Relaxation rate of a birth–death process with stimulated and spontaneous emission

A count n = 0, 1, 2, … rises by one at rate b(n) = n(n − 1) + 0.25(n + 1) (pairwise autocatalysis + stimulated and spontaneous emission) and falls by one at rate d(n) = 0.25n + 0.5n(n − 1) + 0.1n(n − 1)(n − 2) (decay + pairwise competition + three-body loss). Bound the generator's gap Δ, with no cut-off on n.

Bounds are rounded outwards (lower ones down, upper ones up). Percentages come from the printed bounds.

For any observable f, the differences f(n+1) − f(n) decay under a tridiagonal matrix whose row n is −d(n), a(n) = b(n) + d(n+1), −b(n+1). Constants drop out, so its lowest level is Δ. A positive trial vector with successive ratios v(n) gives Chen's Barta-type bound Δ ≥ inf κ(n), κ = a(n) − d(n)/v(n−1) − b(n+1)v(n).
With v = 1, κ = 0.3n² − 1.3n, and runs 0, −1, −1.4, −1.2, −0.4, 1, …. Its least value is at n = 2, and gives no bound.

From π(n+1)/π(n) = b(n)/d(n+1), the equilibrium π runs 0.323, 0.323, 0.108, 0.068, 0.051, 0.039, 0.029, 0.021, 0.015, 0.0097, 0.0060, 0.0036, 0.0020, …, with median 1. Hardy's inequality gives Δ ≥ 1/(4B), where B is the largest product of a tail's probability and the resistance Σ1/(πb) between it and the median. From the unrounded π, the largest on each side are 1/b(0) = 4 for n = 0 and 0.246 × 9.57 for n ≥ 3. So Δ ≥ 1/(4 × 4) ≥ 0.0625.

To force κ ≥ x, take p(n) = b(n+1)v(n) from the pivots p(n) = a(n) − x − b(n)d(n)/p(n−1):
n | b | d | a | p at x = 0.274, rounded down | at 0.275, up
0 | 0.25 | 0 | 0.5 | 0.226 | 0.225
1 | 0.5 | 0.25 | 2 | 1.172 | 1.17
2 | 2.75 | 1.5 | 7.1 | 3.306 | 3.3
3 | 7 | 4.35 | 16.4 | 6.915 | 6.898
4 | 13.25 | 9.4 | 30.5 | 12.21 | 12.17
5 | 21.5 | 17.25 | 50 | 19.35 | 19.26
6 | 31.75 | 28.5 | 75.5 | 28.46 | 28.25
7 | 44 | 43.75 | 107.6 | 39.68 | 39.19
8 | 58.25 | 63.6 | 146.9 | 53.26 | 52.1
9 | 74.5 | 88.65 | 194 | 69.72 | 66.97
10 | 92.75 | 119.5 | 249.5 | 90.25 | 83.73
11 | 113 | 156.75 | 314 | 117.4 | 102.2
12 | 135.25 | 201 | 388.1 | 156.2 | 121.9
13 | 159.5 | 252.85 | 472.4 | 213.9 | 141.3
14 | 185.75 | 312.9 | 567.5 | – | 155.9
15 | 214 | 381.75 | 674 | – | 149.8
16 | 244.25 | 460 | 792.5 | – | 42.2
17 | 276.5 | 548.25 | 923.6 | – | −2668
As p(13) ≥ b(14), continue with v = 1. Then κ(14 + j) − 0.274 ≥ 0.3j² + 7.1j + 40.326 ≥ 0, so Δ ≥ 0.274. The pivot −2668 shows that a finite block has a level at or below 0.275, so Δ ≤ 0.275.

The same two tests, with x optimized:
pivots kept | tail v | Δ ≥ | Δ ≤ | width over the best upper bound | seconds
3 | 1 | none | 0.377 | – | 0.04
6 | 1 | none | 0.306 | – | 0.04
9 | 1 | 0.256 | 0.2817 | 9.4% | 0.04
11 | 1 | 0.2721 | 0.2769 | 1.7% | 0.05
14 | 1 | 0.27454 | 0.27496 | 0.15% | 0.05
17 | 1 | 0.274695 | 0.274725 | 0.011% | 0.05
20 | 1 | 0.274703 | 0.274706 | 0.0011% | 0.05

So 0.274703 ≤ Δ ≤ 0.274706, a width of 0.0011% of the upper bound. Hardy reaches 23% of that bound. The test function n has ⟨b⟩/Var n ≈ 7.60/5.39, about 5.13 times that bound (uncertified).